A one-dimensional mixture of one Bose gas and three Fermi gases with contact repulsion

Spinless particles fill an infinite line, with ħ = 1, total density 1 and pair potentials λc δ(x − x′). We bound the ground-state energy per particle, E, at λ = 0.05, 0.2, 0.5 and 2.

Species | Density | Mass | c with A | c with B | c with C | c with D
A (boson) | 0.1 | 1 | 2 | 1 | 2 | 1
B (fermion) | 0.4 | 1 | 1 | – | 1 | 0
C (fermion) | 0.3 | 1 | 2 | 1 | – | 2
D (fermion) | 0.2 | 1 | 1 | 0 | 2 | –

Bounds on E and e(γ) are rounded outwards (lower ones down, upper ones up). Gaps come from the printed numbers.

A Lieb–Liniger gas of density n, inverse mass μ and coupling g has the energy density μn³e(γ)/2, with γ = g/(μn). Here e rises from γ at weak coupling to π²/3, and is enclosed from its integral equation, at the unrounded γ. The lowest state of any symmetry is bosonic, so this is a lower bound for any set of species that share μ and g. Split H into such pieces, where the μ's of those that hold a species add to at most its 1/mass, and the g's of those that hold a pair to at most its λc. The pieces' energies add to a lower bound. Like fermions never meet, so their coupling counts as ∞.

λ | Piece | n | μ | g | γ | e(γ) ≥ | Energy
0.05 | ABC | 0.8 | 0.02 | 0.05 | 3.13 | 1.384 | 0.00709
0.05 | ACD | 0.6 | 0.029 | 0.05 | 2.87 | 1.318 | 0.00413
0.05 | CD | 0.5 | 0.02 | 0.05 | 5.00 | 1.768 | 0.00221
0.05 | B | 0.4 | 0.98 | ∞ | ∞ | 3.289 | 0.10314
0.05 | C | 0.3 | 0.931 | ∞ | ∞ | 3.289 | 0.04134
0.05 | D | 0.2 | 0.951 | ∞ | ∞ | 3.289 | 0.01251
So E ≥ 0.1704.
0.2 | ABC | 0.8 | 0.082 | 0.2 | 3.05 | 1.364 | 0.0286
0.2 | ACD | 0.6 | 0.12 | 0.2 | 2.78 | 1.292 | 0.0167
0.2 | CD | 0.5 | 0.081 | 0.2 | 4.94 | 1.758 | 0.0089
0.2 | B | 0.4 | 0.918 | ∞ | ∞ | 3.289 | 0.0966
0.2 | C | 0.3 | 0.717 | ∞ | ∞ | 3.289 | 0.0318
0.2 | D | 0.2 | 0.799 | ∞ | ∞ | 3.289 | 0.0105
So E ≥ 0.193.
0.5 | ABC | 0.8 | 0.2 | 0.5 | 3.13 | 1.3843 | 0.07088
0.5 | ACD | 0.6 | 0.29 | 0.5 | 2.87 | 1.3183 | 0.04129
0.5 | CD | 0.5 | 0.2 | 0.5 | 5.00 | 1.7688 | 0.02211
0.5 | B | 0.4 | 0.8 | ∞ | ∞ | 3.2898 | 0.08422
0.5 | C | 0.3 | 0.31 | ∞ | ∞ | 3.2898 | 0.01377
0.5 | D | 0.2 | 0.51 | ∞ | ∞ | 3.2898 | 0.00671
So E ≥ 0.238.
2 | ABC | 0.8 | 0.47 | 2 | 5.32 | 1.819 | 0.2189
2 | ACD | 0.6 | 0.39 | 2 | 8.55 | 2.196 | 0.0925
2 | CD | 0.5 | 0.138 | 2 | 29.0 | 2.880 | 0.0248
2 | B | 0.4 | 0.53 | ∞ | ∞ | 3.289 | 0.0558
2 | C | 0.3 | 0.002 | ∞ | ∞ | 3.289 | 0.0001
2 | D | 0.2 | 0.472 | ∞ | ∞ | 3.289 | 0.0062
So E ≥ 0.398.

From above, a group of species shares one Lieb–Liniger wavefunction, with μ averaged over its particles and g over its pairs. Groups that overlap are independent, and add the mean field λc n n′ for each two of their species. Separate domains divide the line; n is then the density inside one, and its energy is weighted by its share.

λ | Group | Domain (share) | n | μ | g | γ | e(γ) ≤ | Energy
0.05 | A | 1 (1) | 0.1 | 1 | 0.1 | 1.00 | 0.6393 | 0.00032
0.05 | B | 1 (1) | 0.4 | 1 | ∞ | ∞ | 3.290 | 0.10528
0.05 | C | 1 (1) | 0.3 | 1 | ∞ | ∞ | 3.290 | 0.04442
0.05 | D | 1 (1) | 0.2 | 1 | ∞ | ∞ | 3.290 | 0.01316
Mean field adds 0.01800, so E ≤ 0.1812.
0.2 | A | 1 (1) | 0.1 | 1 | 0.4 | 4.00 | 1.585 | 0.0008
0.2 | B | 1 (1) | 0.4 | 1 | ∞ | ∞ | 3.290 | 0.1053
0.2 | C | 1 (1) | 0.3 | 1 | ∞ | ∞ | 3.290 | 0.0444
0.2 | D | 1 (1) | 0.2 | 1 | ∞ | ∞ | 3.290 | 0.0132
Mean field adds 0.0720, so E ≤ 0.236.
0.5 | A | 1 (1) | 0.1 | 1 | 1 | 10.0 | 2.311 | 0.0012
0.5 | B | 1 (1) | 0.4 | 1 | ∞ | ∞ | 3.290 | 0.1053
0.5 | C | 1 (1) | 0.3 | 1 | ∞ | ∞ | 3.290 | 0.0444
0.5 | D | 1 (1) | 0.2 | 1 | ∞ | ∞ | 3.290 | 0.0132
Mean field adds 0.1800, so E ≤ 0.345.
2 | A | 1 (0.1) | 1 | 1 | 4 | 4.00 | 1.585 | 0.0793
2 | B | 2 (0.9) | 4/9 | 1 | ∞ | ∞ | 3.290 | 0.1300
2 | CD | 2 (0.9) | 5/9 | 1 | ∞ | ∞ | 3.290 | 0.2539
Mean field adds 0.2667, so E ≤ 0.730.

Method | λ = 0.05 | λ = 0.2 | λ = 0.5 | λ = 2
E ≥, pieces of one species (0.1 s per λ) | 0.1631 | 0.163 | 0.164 | 0.164
E ≥, pieces of up to two species (0.08 s) | 0.1679 | 0.183 | 0.213 | 0.328
E ≥, pieces of up to three species (0.09 s) | 0.1704 | 0.193 | 0.238 | 0.398
E ≥, pieces of up to four species (0.1 s) | 0.1704 | 0.193 | 0.238 | 0.398
E ≤, all independent | 0.1812 | 0.236 | 0.345 | 0.885
E ≤, one group | 1.6450 | 1.645 | 1.645 | 1.645
E ≤, all apart | 1.2715 | 1.333 | 1.397 | 1.520
E ≤, best grouping | 0.1812 | 0.236 | 0.345 | 0.730
best gap/upper bound | 6.0% | 18% | 31% | 45%